Bounds on LiH₆⁷⁺ (centred octahedron, R = 1 bohr) carried over from other molecules

Two electrons move in the continuum around fixed nuclei: Li and H(2) are the poles of a regular octahedron and H(3), H(4), H(5) and H(6) go round its equator, all at a distance R from H(1) at its centre, where R = 1. In atomic units Ĥ = h₁ + h₂ + 1/r₁₂, with h = −∇²/2 − 1/r_H(1) − 3/r_Li − 1/r_H(2) − 1/r_H(3) − 1/r_H(4) − 1/r_H(5) − 1/r_H(6). Energies omit the nuclear repulsion, 5·1/1 + 3/1 + 8·1/1.4142 + 4·3/1.4142 + 2·1/2 + 3/2 ≈ 24.642. The point group is C4v, with H(1) at (0, 0, −0.22), Li at (0, 0, 0.78), H(2) at (0, 0, −1.22) and H(3) at (1.00, 0, −0.22) and the others placed by symmetry. How well do certified results for other charges and sizes bound the energy E of its lowest singlet and triplet, with no new integral?

Bounds are rounded outwards (lower ones down, upper ones up), with L/κ and its weighted sum rounded down and the cost of missing charge up. Percentages come from the printed numbers.

Let another molecule have the certified lower bound L, and fit on some of these centres when enlarged κ times. Scaling gives κT − ΣZ/r + 1/r₁₂ ≥ L/κ with its charges Z, where T is the kinetic energy. Averaging over equivalent placings shares those charges out. From a library of solved molecules of comparable charge and size, a linear program picks some, with weights w that use no more repulsion than Ĥ has (Σw ≤ 1), and leave a share t = 1 − Σwκ ≥ 0 of T. If charges totalling z are missing once w is rounded down, they and tT are bounded like a hydrogenic atom, which costs z²/t for singlets and 5z²/(8t) for triplets. Then E is at least Σ wL/κ less that cost. Each row names a molecule, its charges and the centres that it is put on, and κ is the first two centres' distance here over that in the molecule (rounded up if irrational). The linear program is run with molecules of up to two, six and then seven centres, and a run is left out if it closes under a tenth of the remaining gap to the direct upper bound below.

singlets of diatomics | L | κ | Z at H(1) | Z at Li | Z at H(2) | Z at H(3) | L/κ | w
Li₂⁴⁺ (3, 3) on Li, H(3) | −11.539 | 1.414214/2 ≈ 0.70711 | 0 | 3 | 0 | 0.75 | −16.319 | 0.333
Li₂⁴⁺ (3, 3) on H(3), H(5) | −10.670 | 2/3 = 2/3 | 0 | 0 | 0 | 1.5 | −16.005 | 0.082
Be₂⁶⁺ (4, 4) on H(1), Li | −23.854 | 1/1 = 1 | 4 | 4 | 0 | 0 | −23.854 | 0.043
B₂⁸⁺ (5, 5) on H(1), Li | −34.558 | 1/1 = 1 | 5 | 5 | 0 | 0 | −34.558 | 0.165
C₂¹⁰⁺ (6, 6) on Li, H(2) | −43.354 | 2/1.5 = 4/3 | 0 | 6 | 6 | 0 | −32.516 | 0.166
C₂¹⁰⁺ (6, 6) on H(3), H(5) | −43.354 | 2/1.5 = 4/3 | 0 | 0 | 0 | 3 | −32.516 | 0.208
weighted sum |  | 299040289/300000000 | 0.997 | 2.992 | 0.996 | 0.99675 | −25.6355 | 0.997

With z = 0.003 + 0.008 + 0.004 + 4·0.00325 and t = 959711/300000000, E ≥ −25.6355 − 0.2451 = −25.8806.

singlets of up to six centres | L | κ | Z at H(1) | Z at Li | Z at H(2) | Z at H(3) | L/κ | w
B₃¹³⁺ (5, 5, 5) on H(3), Li, H(5) | −59.806 | 1.414214/0.6 ≈ 2.35703 | 0 | 5 | 0 | 2.5 | −25.374 | 0.028
B₃¹³⁺ (5, 5, 5) on H(3), Li, H(5) | −43.979 | 1.414214/1 ≈ 1.41422 | 0 | 5 | 0 | 2.5 | −31.098 | 0.018
HeH₅⁵⁺ (2, 1, 1, 1, 1, 1) on Li, H(2), H(3), H(4), H(5), H(6) | −8.040 | 2/2.828427 ≈ 0.70711 | 0 | 2 | 1 | 1 | −11.371 | 0.639
He₄H₂⁸⁺ (2, 2, 2, 1, 2, 1) on Li, H(2), H(3), H(4), H(5), H(6) | −10.111 | 2/3.535534 ≈ 0.56569 | 0 | 2 | 2 | 1.5 | −17.874 | 0.162
BeLiHe⁷⁺ (4, 2, 3) on Li, H(1), H(2) | −23.196 | 1/0.8 = 1.25 | 2 | 4 | 3 | 0 | −18.557 | 0.011
ON¹³⁺ (8, 7) on Li, H(1) | −99.721 | 1/0.4 = 2.5 | 7 | 8 | 0 | 0 | −39.889 | 0.139
weighted sum |  | 0.99618787 | 0.995 | 2.988 | 0.996 | 0.997 | −17.1806 | 0.997

With z = 0.005 + 0.012 + 0.004 + 4·0.003 and t = 0.00381213, E ≥ −17.1806 − 0.2857 = −17.4663. From above, the library's best singlet trial function for this shape, that of BeH₆⁸⁺ (1, 4, 1, 1, 1, 1, 1) on H(1), Li, H(2), H(3), H(4), H(5), H(6), with κ = 1, has T ≤ 13.093, 1/r₁₂ ≤ 2.100 and Σ1/r ≥ 2.204 at H(1), 7.136 at Li, 1.054 at H(2) and 1.478 at H(3)/H(4)/H(5)/H(6), so E ≤ 13.093 + (2.100 − 2.204 − 3·7.136 − 1.054 − 4·1.478) ≤ −15.385.

triplets of diatomics | L | κ | Z at H(1) | Z at Li | Z at H(2) | Z at H(3) | L/κ | w
Li₂⁴⁺ (3, 3) on Li, H(3) | −11.508 | 1.414214/2 ≈ 0.70711 | 0 | 3 | 0 | 0.75 | −16.275 | 0.175
Li₂⁴⁺ (3, 3) on H(3), H(5) | −10.670 | 2/3 = 2/3 | 0 | 0 | 0 | 1.5 | −16.005 | 0.05
BeLi⁵⁺ (4, 3) on Li, H(2) | −14.909 | 2/2.5 = 0.8 | 0 | 4 | 3 | 0 | −18.637 | 0.333
C₂¹⁰⁺ (6, 6) on H(1), Li | −49.728 | 1/0.8 = 1.25 | 6 | 6 | 0 | 0 | −39.783 | 0.166
C₂¹⁰⁺ (6, 6) on H(3), H(5) | −43.352 | 2/1.5 = 4/3 | 0 | 0 | 0 | 3 | −32.514 | 0.254
NC¹¹⁺ (7, 6) on Li, H(3) | −54.574 | 1.414214/1 ≈ 1.41422 | 0 | 7 | 0 | 1.5 | −38.590 | 0.02
weighted sum |  | 0.99792865 | 0.996 | 2.993 | 0.999 | 0.99825 | −25.4889 | 0.998

With z = 0.004 + 0.007 + 0.001 + 4·0.00175 and t = 0.00207135, E ≥ −25.4889 − 0.1090 = −25.5979.

triplets of up to six centres | L | κ | Z at H(1) | Z at Li | Z at H(2) | Z at H(3) | L/κ | w
BeLiHe⁷⁺ (4, 3, 2) on Li, H(1), H(3) | −23.625 | 1/0.8 = 1.25 | 3 | 4 | 0 | 0.5 | −18.900 | 0.269
He₄H₂⁸⁺ (2, 2, 2, 1, 2, 1) on Li, H(2), H(3), H(4), H(5), H(6) | −9.934 | 2/3.535534 ≈ 0.56569 | 0 | 2 | 2 | 1.5 | −17.561 | 0.079
He₆¹⁰⁺ (2, 2, 2, 2, 2, 2) on Li, H(2), H(3), H(4), H(5), H(6) | −19.671 | 2/1.767767 ≈ 1.13138 | 0 | 2 | 2 | 2 | −17.387 | 0.095
LiH₅⁶⁺ (3, 1, 1, 1, 1, 1) on Li, H(2), H(3), H(4), H(5), H(6) | −12.273 | 2/2.12132 ≈ 0.94281 | 0 | 3 | 1 | 1 | −13.018 | 0.46
He₅⁸⁺ (2, 2, 2, 2, 2) on H(1), Li, H(3), H(2), H(5) | −14.484 | 1/1.25 = 0.8 | 2 | 2 | 2 | 1 | −18.105 | 0.095
weighted sum |  | 0.99811321 | 0.997 | 2.994 | 0.998 | 0.998 | −15.8315 | 0.998

With z = 0.003 + 0.006 + 0.002 + 4·0.002 and t = 0.00188679, E ≥ −15.8315 − 0.1196 = −15.9511.

triplets of up to seven centres | L | κ | Z at H(1) | Z at Li | Z at H(2) | Z at H(3) | L/κ | w
HeH₅⁵⁺ (2, 1, 1, 1, 1, 1) on Li, H(2), H(3), H(4), H(5), H(6) | −7.569 | 2/2.828427 ≈ 0.70711 | 0 | 2 | 1 | 1 | −10.705 | 0.194
He₆¹⁰⁺ (2, 2, 2, 2, 2, 2) on Li, H(2), H(3), H(4), H(5), H(6) | −19.671 | 2/1.767767 ≈ 1.13138 | 0 | 2 | 2 | 2 | −17.387 | 0.097
H₇⁵⁺ (1, 1, 1, 1, 1, 1, 1) on H(1), Li, H(2), H(3), H(4), H(5), H(6) | −5.701 | 1/2 = 0.5 | 1 | 1 | 1 | 1 | −11.402 | 0.203
BeH₆⁸⁺ (1, 4, 1, 1, 1, 1, 1) on H(1), Li, H(2), H(3), H(4), H(5), H(6) | −19.609 | 1/1 = 1 | 1 | 4 | 1 | 1 | −19.609 | 0.407
CBe⁸⁺ (6, 4) on Li, H(1) | −43.030 | 1/0.4 = 2.5 | 4 | 6 | 0 | 0 | −17.212 | 0.097
weighted sum |  | 0.9979232 | 0.998 | 2.995 | 0.998 | 0.998 | −15.7284 | 0.998

With z = 0.002 + 0.005 + 0.002 + 4·0.002 and t = 0.0020768, E ≥ −15.7284 − 0.0870 = −15.8154. From above, the library's best triplet trial function for this shape, that of BeH₆⁸⁺ (1, 4, 1, 1, 1, 1, 1) on H(1), Li, H(2), H(3), H(4), H(5), H(6), with κ = 1, has T ≤ 10.612, 1/r₁₂ ≤ 0.862 and Σ1/r ≥ 2.817 at H(1), 4.992 at Li, 1.491 at H(2) and 1.698 at H(3)/H(4)/H(5)/H(6), so E ≤ 10.612 + (0.862 − 2.817 − 3·4.992 − 1.491 − 4·1.698) ≤ −14.602.

Solving this system directly shows the losses. In brackets is each bound's distance from the direct upper bound, relative to the ionization energy (the ion's ground energy, from a separate trial function, less this level's upper bound: −9.063 + 16.599 = 7.536 for ¹A₁, −9.063 + 15.137 = 6.074 for ³A₁):

spin | direct enclosure | direct, without electron repulsion | carried lower bounds | carried upper bound
singlet | [−16.600104, −16.599657] | −18.126 (20%) | −25.8806 (123%), −17.4663 (12%) | −15.385 (16%)
triplet | [−15.138451, −15.137864] | −15.942 (13%) | −25.5979 (172%), −15.9511 (13%), −15.8154 (11%) | −14.602 (8.8%)